Sums of squares for the gap of a qutrit chain with a matrix-product ground state

On an infinite chain with the states |0⟩, |1⟩, |2⟩, Ω has amplitudes ⋯A(s₁)A(s₂)⋯, where
A(0) = [[0,1,0], [1,0,1], [0,1,0]]
A(1) = [[1,0,−1], [0,1,0], [1,0,−1]]
A(2) = [[0,1,0], [−1,0,1], [0,−1,0]]
In H = Σhᵢ, each h projects 3 adjacent sites on the kernel of their density matrix in Ω. Bound the bulk gap Δ.

All bounds are rounded outwards (lower ones down, upper ones up). The percentage width comes from the printed bounds.

The entries of A(s₁)A(s₂)A(s₃) give the 3-site states that occur in Ω:
(1,1): 2|001⟩ + |010⟩ − |012⟩ + 2|120⟩ − 2|122⟩ + 2|201⟩ + |210⟩ − |212⟩
(1,2): 2|000⟩ + |011⟩ − 2|022⟩ + 2|121⟩ + 2|200⟩ + |211⟩ − 2|222⟩
(1,3): −2|001⟩ + |010⟩ + |012⟩ + 2|120⟩ + 2|122⟩ − 2|201⟩ + |210⟩ + |212⟩
(2,1): 2|000⟩ − 2|002⟩ + 2|101⟩ + |110⟩ − |112⟩ − 2|220⟩ + 2|222⟩
(2,2): 2|001⟩ + 4|012⟩ + 2|100⟩ + |111⟩ − 2|122⟩ − 2|221⟩
(2,3): 2|000⟩ + 2|002⟩ − 2|101⟩ + |110⟩ + |112⟩ − 2|220⟩ − 2|222⟩
(3,1): 2|001⟩ + |010⟩ − |012⟩ + 2|120⟩ − 2|122⟩ − 2|201⟩ − |210⟩ + |212⟩
(3,2): 2|000⟩ + |011⟩ − 2|022⟩ + 2|121⟩ − 2|200⟩ − |211⟩ + 2|222⟩
(3,3): −2|001⟩ + |010⟩ + |012⟩ + 2|120⟩ + 2|122⟩ + 2|201⟩ − |210⟩ − |212⟩
They span 9 of 27 dimensions. Products of length 2 span all 3×3 matrices and 3 sites have exactly 9 zero-energy states. So on any longer stretch those differ only by their end indices, and Ω is the infinite chain's only one. The range of h, split into the parts P that it does not mix, is the orthogonal complement, spanned by these orthogonal vectors (squared norms in brackets):
P₁: φ₁ = |020⟩ (1); φ₂ = |021⟩ (1); φ₃ = |102⟩ (1); φ₄ = |202⟩ (1)
P₂: φ₅ = |022⟩ + |121⟩ (2); φ₆ = 2|110⟩ + |220⟩ (5); φ₇ = 4|011⟩ + |022⟩ − |121⟩ (18); φ₈ = 45|000⟩ − 10|011⟩ + 20|022⟩ − 18|110⟩ − 20|121⟩ + 36|220⟩ (4545)
P₃: φ₉ = |001⟩ + |122⟩ (2); φ₁₀ = |100⟩ + |221⟩ (2); φ₁₁ = |100⟩ − 4|111⟩ − |221⟩ (18); φ₁₂ = 9|001⟩ + 36|012⟩ − 40|100⟩ − 20|111⟩ − 9|122⟩ + 40|221⟩ (5058)
P₄: φ₁₃ = |002⟩ + |101⟩ (2); φ₁₄ = |200⟩ − 2|211⟩ (5); φ₁₅ = |002⟩ − |101⟩ − 4|112⟩ (18); φ₁₆ = 20|002⟩ − 20|101⟩ + 10|112⟩ + 36|200⟩ + 18|211⟩ + 45|222⟩ (4545)
P₅: φ₁₇ = 2|010⟩ − |120⟩ (5)
P₆: φ₁₈ = |201⟩ + 2|212⟩ (5)

The transfer map E(X) = ΣA(s)XA(s)ᵀ is [[1,−1,2,−1,1], [1,−1,0,−1,1], [2,0,1,0,2], [1,−1,0,−1,1], [1,−1,2,−1,1]] on X₁₁,X₁₃,X₂₂,X₃₁,X₃₃ and [[1,0,2,−1], [0,1,−1,2], [2,1,−1,0], [1,2,0,−1]] on X₁₂,X₂₁,X₂₃,X₃₂. From (x + 2)²x²(x − 2)²(x − 4)(x² + 3x + 4) = 0 its top eigenvalue is λ = 4, with left eigenvector L = [[3,0,−1], [0,4,0], [−1,0,3]] and right R = [[3,0,1], [0,4,0], [1,0,3]]. The next in modulus is 2, so the correlation length is 1.44.

Upper bound. Superpose, with phases zˣ = e^(ikx), the states in which site x has B in place of A, where B(0) = 3e₂₂, B(1) = e₂₁ − e₂₃, B(2) = 0 in matrix units eᵢⱼ. A term of H feels only the copies with B under it, and each φ with N ≠ 0 contributes:
φ | N = ⟨φ|BAA + zABA + z²AAB⟩ | tr(N†LNR)/‖φ‖²
φ₃ | −3ze₂₁ + 3ze₂₃ | 144
φ₄ | −3ze₁₁ + 3ze₁₃ + 3ze₃₁ − 3ze₃₃ | 288
φ₅ | 2z²e₁₁ − 2z²e₁₃ − 4e₂₂ + 2z²e₃₁ − 2z²e₃₃ | 160
φ₇ | 2z²e₁₁ − 2z²e₁₃ + 4e₂₂ + 2z²e₃₁ − 2z²e₃₃ | 160/9
φ₈ | (135z−50z²)e₁₁ + (135z+50z²)e₁₃ + 80e₂₂ + (135z−50z²)e₃₁ + (135z+50z²)e₃₃ | 159.6
φ₉ | 3ze₁₂ + (4+2z²)e₂₁ + (−4−2z²)e₂₃ + 3ze₃₂ | 232 + 128 cos 2k
φ₁₀ | (3z−2z²)e₂₁ + (3z+2z²)e₂₃ | 176
φ₁₁ | (3z−2z²)e₂₁ + (3z+2z²)e₂₃ | 176/9
φ₁₂ | 99ze₁₂ + (−36−120z−82z²)e₂₁ + (36−120z+82z²)e₂₃ + 99ze₃₂ | 147.5 + (5248/281) cos 2k
φ₁₃ | −3ze₁₁ + 3ze₁₃ + 3ze₂₂ − 3ze₃₁ + 3ze₃₃ | 144
φ₁₄ | (3z−2z²)e₁₁ + (3z+2z²)e₁₃ + (−3z+2z²)e₃₁ + (−3z−2z²)e₃₃ | 704/5
φ₁₅ | −3ze₁₁ + 3ze₁₃ − 11ze₂₂ − 3ze₃₁ + 3ze₃₃ | 1040/9
φ₁₆ | (48z+18z²)e₁₁ + (168z−18z²)e₁₃ − 40ze₂₂ + (−168z−18z²)e₃₁ + (−48z+18z²)e₃₃ | 184.8
φ₁₇ | 4e₂₁ + 4e₂₃ | 512/5
φ₁₈ | 7ze₁₂ − 7ze₃₂ | 1568/5
The sum 2346 + (41216/281) cos 2k, over λ³tr(LR) = 2048, is the energy per site: 1.217 at k = 0. Copies 0,1,2,3 sites apart overlap by 5/4, 0, 3/8, 0, and the Fourier sum of all overlaps is the squared norm per site, 9/4. So Δ ≤ 0.541. The single mode Σₓe^(ikx)(Oₓ − ⟨O⟩)Ω with O = |0⟩⟨0| and k = 2π/3 gives 1.08. Optimizing B on 1, 2, 3, 4 sites (18, 54, 162, 486 parameters, 2 s) gives Δ ≤ 0.538, 0.528, 0.515, 0.513 at k = 0.

A short certificate, checked exactly, is M = 0.27{h₁,h₂} + 0.45{h₂,h₃} + 0.28{h₃,h₄} + 0.5{h₁,h₃} + 0.5{h₂,h₄} + {h₁,h₄} + ΣᵢΣ_P aᵢ(P) Pᵢ ≥ 0, where h = ΣP:
P | a₁, a₂, a₃, a₄ | 1 − Σa
P₁ | 0.15, 0.3, 0.25, 0.16 | 0.14
P₂ | 0.2, 0.3, 0.3, 0.06 | 0.14
P₃ | 0.29, 0.14, 0.14, 0.29 | 0.14
P₄ | 0.09, 0.29, 0.3, 0.18 | 0.14
P₅ | 0.25, 0.4, 0, 0.21 | 0.14
P₆ | 0.2, 0.01, 0.4, 0.25 | 0.14
The anticommutators have total weight 1 at each distance up to 3, as in H², and farther terms commute and have products ≥ 0. So the translates of M add up to at most H² − 0.14H, and Δ ≥ 0.14.

Lower bounds. Let εₘ be the least nonzero level of m consecutive terms with open ends. Terms more than 2 apart commute, so their products are ≥ 0, and ‖h‖ ≤ 1. Squaring the block and adding its translates, as Knabe did, then gives Δ ≥ (mεₘ − 2²)/(m − 2), which no length below makes positive. More flexibly, a semidefinite program makes Σᵢⱼhᵢhⱼ/(m − |i − j|) − γΣhᵢ/m + Y⊗1 − 1⊗Y ≥ 0 on the block, where Y acts on the excited states of m − 1 terms, within each class of strings that they connect. Over all translates Y cancels and only distant products are missing, so H² ≥ γH and Δ ≥ γ.
m | largest matrix | εₘ ≥ | unknowns in Y | γ | seconds
3 | 50 | 0.5142 | 416 | 0.277 | 0.3
4 | 138 | 0.4496 | 3955 | 0.432 | 13
5 | 391 | 0.4685 | – | not run | 0.4

What mattered at m = 3. Each version of that inequality is limited by a worst block state (uncertified), whose products at distance 0, 1, … add up to about the best γ, in units of its energy. With Y = 0 it has 46, 8, 46% of its energy on successive terms (averaged over degenerate states), whereas Y forces equal shares.
version | % of its energy in the leading parts of h | products by distance | γ
Y = 0 | P₂: 27, P₄: 27, P₃: 25, P₁: 14, the rest: 7 | 1.000, −0.094, −1.221 | none
full | P₃: 27, P₂: 22, P₄: 22, P₁: 12, the rest: 17 | 1.000, −0.061, −0.662 | 0.277
The best trial state puts 14, 19, 28, 19, 10, 10% of its energy in P₁, P₂, P₃, P₄, P₅, P₆ (averaged over 2 degenerate ones).

So 0.432 ≤ Δ ≤ 0.513, a width of 16% of the upper bound. A ring of 9 sites has gap 0.519 (uncertified), but these bounds are for the infinite chain.